Cutting planes from counting electrons and coupling spins: 8 electrons in 7 orbitals of the molecule NSC=O with its C–O bond stretched to 2.75 Å

The molecule CH₃NOS (SMILES NSC=O), with its C–O bond stretched from 1.20 to 2.75 Å. Bond lengths in Å: S–C 1.74. We keep 8 electrons in 7 atom-centred combinations of RHF/6-31G orbitals, and freeze the other 32. They are 1 = sp(S→C), 2 = sp(C→S), 3 = sp(C), 4 = p(O), 5 = p(S), 6 = p(C), 7 = p′(O).

H = Σ h_pq E_pq + ½ Σ (pq|rs)(E_pq E_rs − δ_qr E_ps), where E_pq = a_p†a_q + b_p†b_q, and a and b annihilate up and down electrons. Our bounds are for this finite model, defined by these rounded integrals, with h_pq = h_qp, (pq|rs) = (qp|rs) = (rs|pq) and all others zero. Repulsion integrals under 2 were replaced by their mean field. All energies are in millihartree.
h11 = −2711, h22 = −3057, h33 = −2919, h44 = −2404, h55 = −2376, h66 = −2759, h77 = −2447, h12 = −433, h13 = −96, h14 = 1, h15 = −6, h16 = 6, h17 = −3, h23 = −199, h24 = −2, h25 = 2, h27 = −1, h34 = −1, h35 = 3, h36 = 5, h37 = 16, h45 = 1, h46 = −3, h56 = −76
(11|11) = 598, (11|22) = 414, (11|33) = 299, (11|44) = 140, (11|55) = 470, (11|66) = 326, (11|77) = 144, (22|22) = 748, (22|33) = 541, (22|44) = 180, (22|55) = 309, (22|66) = 587, (22|77) = 189, (33|33) = 647, (33|44) = 226, (33|55) = 244, (33|66) = 540, (33|77) = 241, (44|44) = 798, (44|55) = 130, (44|66) = 186, (44|77) = 719, (55|55) = 489, (55|66) = 266, (55|77) = 133, (66|66) = 609, (66|77) = 195, (77|77) = 799
(12|12) = 15, (13|13) = 6, (15|15) = 46, (16|16) = 3, (23|23) = 53, (25|25) = 2, (26|26) = 53, (36|36) = 74, (37|37) = 3, (47|47) = 40, (56|56) = 3
(11|12) = 34, (11|13) = −21, (11|17) = 4, (11|23) = 35, (11|27) = −2, (11|56) = 2, (22|12) = 24, (22|13) = 11, (22|17) = 2, (22|23) = 46, (22|26) = 2, (22|27) = −6, (22|37) = 4, (22|56) = −4, (33|12) = −3, (33|13) = 26, (33|23) = 5, (33|26) = 3, (33|56) = −10, (44|13) = 8, (44|23) = −8, (44|27) = −3, (44|37) = 18, (44|46) = −4, (55|12) = 11, (55|13) = −18, (55|17) = 2, (55|23) = 24, (55|56) = −3, (66|12) = 5, (66|13) = 17, (66|16) = −2, (66|23) = 17, (66|27) = −3, (66|36) = −2, (66|37) = 2, (66|56) = −9, (77|13) = 9, (77|23) = −9, (77|27) = −4, (77|37) = 20, (77|46) = −3
(12|23) = 10, (12|56) = 4, (13|23) = −6, (15|16) = 6, (15|25) = 3, (15|26) = 13, (15|35) = −2, (15|36) = 9, (16|25) = 2, (16|26) = 4, (16|36) = 6, (23|56) = 2, (25|26) = 3, (25|36) = 3, (26|36) = 29, (34|47) = 2, (35|36) = −3, (36|47) = −2

How far can a lower bound on the energy E of the lowest singlet be raised by linear inequalities that can be derived by hand, with no new matrix conditions? The variational 2-RDM (two-electron reduced density matrix) lower bound, or bootstrap, is a semidefinite program. Its unknowns are the one- and two-body moments (expectation values), and it minimizes ⟨H⟩ under conditions that the true state meets. The moments that it finds, the minimizer, need not be those of any state. They can be taken real, and averaged over spin rotations. We start with the sum rules ⟨N⟩ = 8, ⟨E_pq N⟩ = 8⟨E_pq⟩ and ⟨S²⟩ = 0, and with ⟨O†O⟩ ≥ 0 for every O that removes two electrons (the P condition), adds two (Q) or moves one (G). At each step we try several further conditions, and keep the cheapest that gains at least two thirds as much as the best.

For orbital 1, say, n1 = E11, m1 = 2 − n1, q1 = n1 − 1, S1 is its spin, and z1 and s1 project on zero and single occupation. A configuration lists the number of electrons in each orbital. The upper bound comes from a trial state, here the lowest singlet eigenvector, at −13478.716. Its main configurations, with their weights rounded down, are 1111211 43.1%, 0211211 16.0%, 2011211 14.7%, 1111121 6.3%, 2011121 4.2%, 1021211 3.7%. Numbers are computed in floating point unless they are called proved. Proved bounds are rounded outwards. Unproved energies and gains can be off by 1 in their last digit, as we round them so that they add up. Working uses the printed numbers, an expectation value given without working uses the unrounded moments, and a 0 may be a small number rounded.

Step 1. P, Q and G give −13502.061, which leaves a gap of 23.345. We show a few of the moments, rounded, in units of 10⁻³. We mostly pick ones that differ a lot from the trial state's, or that a test below depends on.
moment | meaning | trial state | minimizer
q4 | excess electrons in p(O) | 21 | 117
q6 | excess electrons in p(C) | 112 | −40
q4q7 | excess electrons in p(O) times excess electrons in p′(O) | −26 | −132
q6q7 | excess electrons in p(C) times excess electrons in p′(O) | 13 | 103
S5·S6 | spin correlation of p(S) and p(C) | −9 | −113
E65 | an electron from p(S) to p(C) | 347 | 483
E73 | an electron from sp(C) to p′(O) | −300 | −364
Against the trial state, the minimizer changes the terms of H that move no electrons by +4.62. Among the others, it saves most on moving an electron from p(S) to p(C) (−26.04).

To find the numbered tests, we scan thousands of simple inequalities at the minimizer, and pick a few that it breaks, favouring short ones with a large estimated gain.

(1) X = q4 + q7, the electrons in p(O) and p′(O) less 2, takes integer values, so X² ≥ X.
⟨X⟩ = ⟨q4 + q7⟩ = 117 + 61 = 178
⟨X²⟩ = ⟨2 − s4 − s7 + 2 q4q7⟩ = 2000 − 828 − 823 + 2(−132) = 85
⟨½X(X − 1)⟩ = ½(85) − ½(178) = −46.5, which is impossible. The trial state gives 6.8.

(2) An odd number of electrons in p(O), p(S) and p(C) leaves a net spin. With Y = q4 + m5 − q6 + 2 q7 − 1 and T = S4 + S5 + S6, Y + 2Tz is odd, so its square is at least 1, and averaging over rotations gives 3Y² + 4T² ≥ 3.
⟨Y²⟩ = ⟨7 − 2 q4 − m5 + 2 q6 − 4 q7 − s4 + 2 z5 − s6 − 4 s7 + 2 q4m5 − 2 q4q6 + 4 q4q7 − 2 m5q6 + 4 m5q7 − 4 q6q7⟩ = 7000 − 2(117) − 300 + 2(−40) − 4(61) − 828 + 2(4) − 746 − 4(823) + 2(80) − 2(−106) + 4(−132) − 2(148) + 4(−2) − 4(103) = 412
⟨T²⟩ = ⟨¾ s4 + ¾ s5 + ¾ s6 + 2 S4·S5 + 2 S4·S6 + 2 S5·S6⟩ = ¾(828) + ¾(293) + ¾(746) + 2(−104) + 2(−343) + 2(−113) ≈ 280
⟨3Y² + 4T² − 3⟩ = 3(412) + 4(280) − 3000 = −644, which is impossible. The trial state gives 1790. Mixing in 644/2434 ≈ 26% of the trial state would repair it, so alone it can close at most that much of the gap.

A triangle inequality says that the probabilities of an occupation pattern on three spin orbitals and of its opposite have a nonnegative sum.
A condition's cost is its number of Lagrange multipliers: one for an equation or inequality, and r(r + 1)/2 for each spin block with r rows, which makes 3724 for P, Q and G. Its gain is the rise in the bound when we add it and solve again.
condition | cost | gain
(1) alone | 1 | 5.618
(2) alone | 1 | 0.647
(1) for every choice of orbitals | 21 | 7.411
all triangle inequalities | 728 | 0.001
We keep (1) alone, and the gap falls to 17.727.

Step 2.
moment | meaning | trial state | minimizer
q6 | excess electrons in p(C) | 112 | −7
s3 | sp(C) singly occupied | 870 | 757
S3·S4 | spin correlation of sp(C) and p(O) | −399 | −270
S3·S7 | spin correlation of sp(C) and p′(O) | −463 | −479
E65 | an electron from p(S) to p(C) | 347 | 447

(3) W = 8 S3·S7 + 5 S3·S4 vanishes unless sp(C) has an unpaired electron. If only orbital 7 has one too, W ≥ −6, and if only 4 has, W ≥ −15/4. If both have, W is 13/4 in the quartet and −27/4 or ¼ in the doublets. So W ≥ −(27/4) s3.
⟨(27/4) s3 + 8 S3·S7 + 5 S3·S4⟩ = (27/4)(757) + 8(−479) + 5(−270) ≈ −72, which is impossible. The trial state gives 176. So alone it can close at most 72/248 ≈ 29% of the gap.

(4) X = m5 − q6, or 3 less the electrons in p(S) and p(C), takes integer values, so X² ≥ X.
⟨X⟩ = ⟨m5 − q6⟩ = 249 − (−7) = 256
⟨X²⟩ = ⟨1 + m5 + 2 z5 − s6 − 2 m5q6⟩ = 1000 + 249 + 2(3) − 770 − 2(138) = 209
⟨½X(X − 1)⟩ = ½(209) − ½(256) = −23.5, which is impossible. The trial state gives 1.3.

condition | cost | gain
(3) alone | 1 | 0.111
(4) alone | 1 | 1.381
(2) alone | 1 | 0.000
(4) for every choice of orbitals | 21 | 1.793
(3) for every choice of orbitals | 210 | 0.111
all triangle inequalities | 728 | 0.002
The last addition has cut the gain of (2) from 0.647 to 0.000. We keep (4) alone, and the gap falls to 16.346.

Step 3.
moment | meaning | trial state | minimizer
q3 | excess electrons in sp(C) | 81 | 225
s4 | p(O) singly occupied | 967 | 821
q3q7 | excess electrons in sp(C) times excess electrons in p′(O) | −43 | −160
S5·S6 | spin correlation of p(S) and p(C) | −9 | −89
E65 | an electron from p(S) to p(C) | 347 | 445

(5) X = q3 + q7, the electrons in sp(C) and p′(O) less 2, takes integer values, so X² ≥ X.
⟨X⟩ = ⟨q3 + q7⟩ = 225 + (−36) = 189
⟨X²⟩ = ⟨2 − s3 − s7 + 2 q3q7⟩ = 2000 − 754 − 823 + 2(−160) = 103
⟨½X(X − 1)⟩ = ½(103) − ½(189) = −43, which is impossible. The trial state gives 7.9. So alone it can close at most 43/50.9 ≈ 84% of the gap.

condition | cost | gain
(5) alone | 1 | 0.412
(3) alone | 1 | 0.145
(5) for every choice of orbitals | 21 | 0.412
(3) for every choice of orbitals | 210 | 0.145
We keep (5) alone, and the gap falls to 15.934.

Step 4.
moment | meaning | trial state | minimizer
q3q7 | excess electrons in sp(C) times excess electrons in p′(O) | −43 | −130
q4q7 | excess electrons in p(O) times excess electrons in p′(O) | −26 | −162
S3·S4 | spin correlation of sp(C) and p(O) | −399 | −241
S6·S7 | spin correlation of p(C) and p′(O) | −374 | −220
E65 | an electron from p(S) to p(C) | 347 | 452
Against the trial state, the minimizer changes the terms of H that move no electrons by +15.02. Among the others, it saves most on moving an electron from p(S) to p(C) (−20.60), then an electron from sp(C) to p′(O) (−11.63).

(6) X = q3 + q4 + q7, the electrons in sp(C), p(O) and p′(O) less 3, takes integer values, so X² ≥ X.
⟨X⟩ = ⟨q3 + q4 + q7⟩ = 239 + 116 + (−38) = 317
⟨X²⟩ = ⟨3 − s3 − s4 − s7 + 2 q3q4 + 2 q3q7 + 2 q4q7⟩ = 3000 − 738 − 798 − 801 + 2(106) + 2(−130) + 2(−162) = 291
⟨½X(X − 1)⟩ = ½(291) − ½(317) = −13, which is impossible. The trial state gives 2.6. So alone it can close at most 13/15.6 ≈ 83% of the gap.

condition | cost | gain
(6) alone | 1 | 0.477
(3) alone | 1 | 0.186
(6) for every choice of orbitals | 35 | 0.567
(3) for every choice of orbitals | 210 | 0.186
We keep (6) alone, and the gap falls to 15.457.

Step 5.
moment | meaning | trial state | minimizer
s4 | p(O) singly occupied | 967 | 776
q4q6 | excess electrons in p(O) times excess electrons in p(C) | −12 | −113
q4q7 | excess electrons in p(O) times excess electrons in p′(O) | −26 | −179
S3·S4 | spin correlation of sp(C) and p(O) | −399 | −231
E65 | an electron from p(S) to p(C) | 347 | 456

(7) X = m5 − q4 − q6, or 4 less the electrons in p(O), p(S) and p(C), takes integer values, so X² ≥ X.
⟨X⟩ = ⟨m5 − q4 − q6⟩ = 247 − 125 − (−30) = 152
⟨X²⟩ = ⟨2 + m5 − s4 + 2 z5 − s6 − 2 q4m5 + 2 q4q6 − 2 m5q6⟩ = 2000 + 247 − 776 + 2(3) − 759 − 2(77) + 2(−113) − 2(108) = 122
⟨½X(X − 1)⟩ = ½(122) − ½(152) = −15, which is impossible. The trial state gives 7. So alone it can close at most 15/22 ≈ 68% of the gap.

(8) Let F be the part of H on sp(C), p(O) and p′(O), with the mean field of electrons outside (1 in orbital 1, 1 in orbital 2, 2 in orbital 5, 1 in orbital 6), which makes h33 = −1117.5, h44 = −1638, h77 = −1653, h34 = −1, h37 = 22 and h47 = 0.
Diagonalizing it for each number of electrons and spin that can occur there, and rounding down to eighths, shows that F is at least: (0, 0) 0, (1, ½) −1654, (2, 0) −2583.25, (2, 1) −2626.875, (3, ½) −3275.875, (3, 3/2) −3265.5, (4, 0) −3250.875, (4, 1) −3295.5, (5, ½) −2948.125, (6, 0) −1915.
With X = n3 + n4 + n7 − 3 and T = S3 + S4 + S7, it follows that F ≥ L = −3261.625 − 147 X + 156 X² − 22 T². This is a subsystem constraint.
As plain numbers, the minimizer has ⟨F⟩ = −3278.24, ⟨X⟩ = 0.3281, ⟨X²⟩ = 0.3281 and ⟨T²⟩ = 0.6353, so ⟨F − L⟩ = −3278.24 + 3261.625 + 147(0.3281) − 156(0.3281) + 22(0.6353) ≈ −5.59, which is impossible. The trial state gives 4.36. So alone it can close at most 5.59/9.95 ≈ 56% of the gap.

condition | cost | gain
(7) alone | 1 | 0.090
(8) alone | 1 | 0.445
(3) alone | 1 | 0.267
(7) for every choice of orbitals | 35 | 0.090
(3) for every choice of orbitals | 210 | 0.267
We keep (8) alone, and the gap falls to 15.012.

Erdahl's T1 condition is ⟨O†O + OO†⟩ ≥ 0 for any sum O of products of three annihilators. The three-body terms cancel. T2 is like T1, but for products of a creator followed by two annihilators. T2′ extends T2 by letting each of its two squares add its own single annihilators, on any of the same orbitals, to O.
These five additions cost 5, and close 36% of the gap. Leaving out each addition in turn would lose 3.038, 0.360, 0.129, 0.267 and 0.445. For comparison, P, Q and G would leave 8.550 with all of T1 at a cost of 6958, or 9.793 with all of T2′ at a cost of 74781. On top of all of T2′, our inequalities would still gain 6.094, so it doesn't imply them all.

For the conditions that we kept, the Lagrange multipliers write H as a constant plus terms with nonnegative expectation values (a sum-of-squares certificate, too long to print). Rounding them and the trial state, checking in exact arithmetic and rounding the result outwards proves −13493.729 ≤ E ≤ −13478.716.
Evaluating the certificate in the trial state shows where the remaining gap is, rounded so as to add up: 2.053 in P, 3.093 in Q, 7.743 in G, 1.217 in (1), 0.075 in (4), 0.053 in (5), 0.146 in (6) and 0.632 in (8).